A trapped electron with 18 nuclei, in a field

An electron spin 1/2 has H = 400 Sᶻ + Σ A S·I (model values, MHz) with 6 × ³⁹K (I = 3/2, A = 8) and 12 × ³⁹K (I = 3/2, A = 1). Bound the lowest energy E at M = Sᶻ + Σ Iᶻ = −23/2, 1/2 and 39/2.

Bounds are rounded outwards (lower ones down, upper ones up), and the pieces' minima and the coefficients in Hψ/ψ are rounded down. Gains and percentages come from the printed bounds.

A star of bonds has no sign problem, so by Perron–Frobenius each group's total spin K is maximal in the lowest state, K = (9, 18). Give each a piece A S·K + βSᶻ − μm, with m = Sᶻ + Kᶻ. These sum to H − μM if Σβ = 400 + μ, and then E ≥ μM + the sum of their minima. Their lower Breit–Rabi levels are −A/4 − μm − ½√(A²(K+½)² + 2Aβm + β²), or AK/2 ± β/2 − μm in the stretched states m = ±(K+½). With μ = 0, β = (343, 57) gives E ≥ −208.200 − 37.621 = −245.821 at every M.

Barta's bound is E ≥ min Hψ/ψ for any ψ > 0, with the off-diagonal elements made negative. View a group as 2K qubits with n up, and take ψ = Π zⁿ. To the diagonal energy, flip-flops add −Σ|A|z(2K − n)/2 with the electron up, and −Σ|A|n/(2z) with it down.

M = −23/2. The basis state Sᶻ = −1/2, Kᶻ = (7, −18) gives E ≤ −(400 + 8×7 − 1×18)/2 = −219. With μ = −3.5 the minima are:
  A = 8, β = 379, at m = 13/2: −2 + 22.75 − ½√(76² + 39416 + 379²) ≥ −196.525
  A = 1, β = 17.5, at m = −37/2 (stretched): 9 − 8.75 − 64.75 ≥ −64.500
So E ≥ −196.525 − 64.500 + 40.25 = −220.775. With z = (5.4, 0.12), Hψ/ψ is at least:
  electron up, Σn = 15: −235.96 + 25.6n₁ + 0.56n₂, least at (0, 15): −227.56
  electron down, Σn = 16: −155 − 4.741n₁ − 4.667n₂, least at (16, 0): −230.856
So E ≥ −230.856 by Barta. Diagonalizing 33 states certifies [−220.77444, −220.77443], with ⟨Kᶻ⟩ ≈ (6.99, −18.00).

M = 1/2. The basis state Sᶻ = −1/2, Kᶻ = (9, −8) gives E ≤ −(400 + 8×9 − 1×8)/2 = −232. With μ = −0.52 the minima are:
  A = 8, β = 239.48, at m = 17/2: −2 + 4.42 − ½√(76² + 32569.28 + 239.48²) ≥ −152.254
  A = 1, β = 160, at m = −15/2: −0.25 − 3.9 − ½√(18.5² − 2400 + 160²) ≥ −80.868
So E ≥ −152.254 − 80.868 − 0.26 = −233.382. With z = (5.4, 5.7), Hψ/ψ is at least:
  electron up, Σn = 27: −336.4 + 25.6n₁ + 3.35n₂, least at (0, 27): −245.95
  electron down, Σn = 28: −155 − 4.741n₁ − 0.588n₂, least at (18, 10): −246.218
So E ≥ −246.218 by Barta. Diagonalizing 38 states certifies [−232.80352, −232.80351], with ⟨Kᶻ⟩ ≈ (8.99, −7.99).

M = 39/2. The basis state Sᶻ = −1/2, Kᶻ = (9, 11) gives E ≤ −(400 + 8×9 + 1×11)/2 = −241.5. With μ = −0.46 the minima are:
  A = 8, β = 265, at m = 17/2: −2 + 3.91 − ½√(76² + 36040 + 265²) ≥ −165.453
  A = 1, β = 134.54, at m = 21/2: −0.25 + 4.83 − ½√(18.5² + 2825.34 + 134.54²) ≥ −68.339
So E ≥ −165.453 − 68.339 − 8.97 = −242.762. With z = (14, 120), Hψ/ψ is at least:
  electron up, Σn = 46: −3013 + 60n₁ + 60.5n₂, least at (18, 28): −239
  electron down, Σn = 47: −155 − 4.286n₁ − 0.505n₂, least at (18, 29): −246.793
So E ≥ −246.793 by Barta. Diagonalizing 17 states certifies [−242.24245, −242.24244], with ⟨Kᶻ⟩ ≈ (8.99, 11.01).

Each bound's distance from the upper end of E's enclosure, relative to that end's gain below the basis state. The last two bounds optimize a log ψ that is quadratic in the n's:
M | gain | pieces | Barta | quadratic, lower | quadratic, upper
−23/2 | 1.77443 | 0.032% | 568% | −220.77445 (<0.01%) | −220.77443 (<0.01%)
1/2 | 0.80351 | 72% | 1669% | −233.552 (93%) | −232.80321 (0.037%)
39/2 | 0.74244 | 70% | 613% | −242.585 (46%) | −242.24233 (0.015%)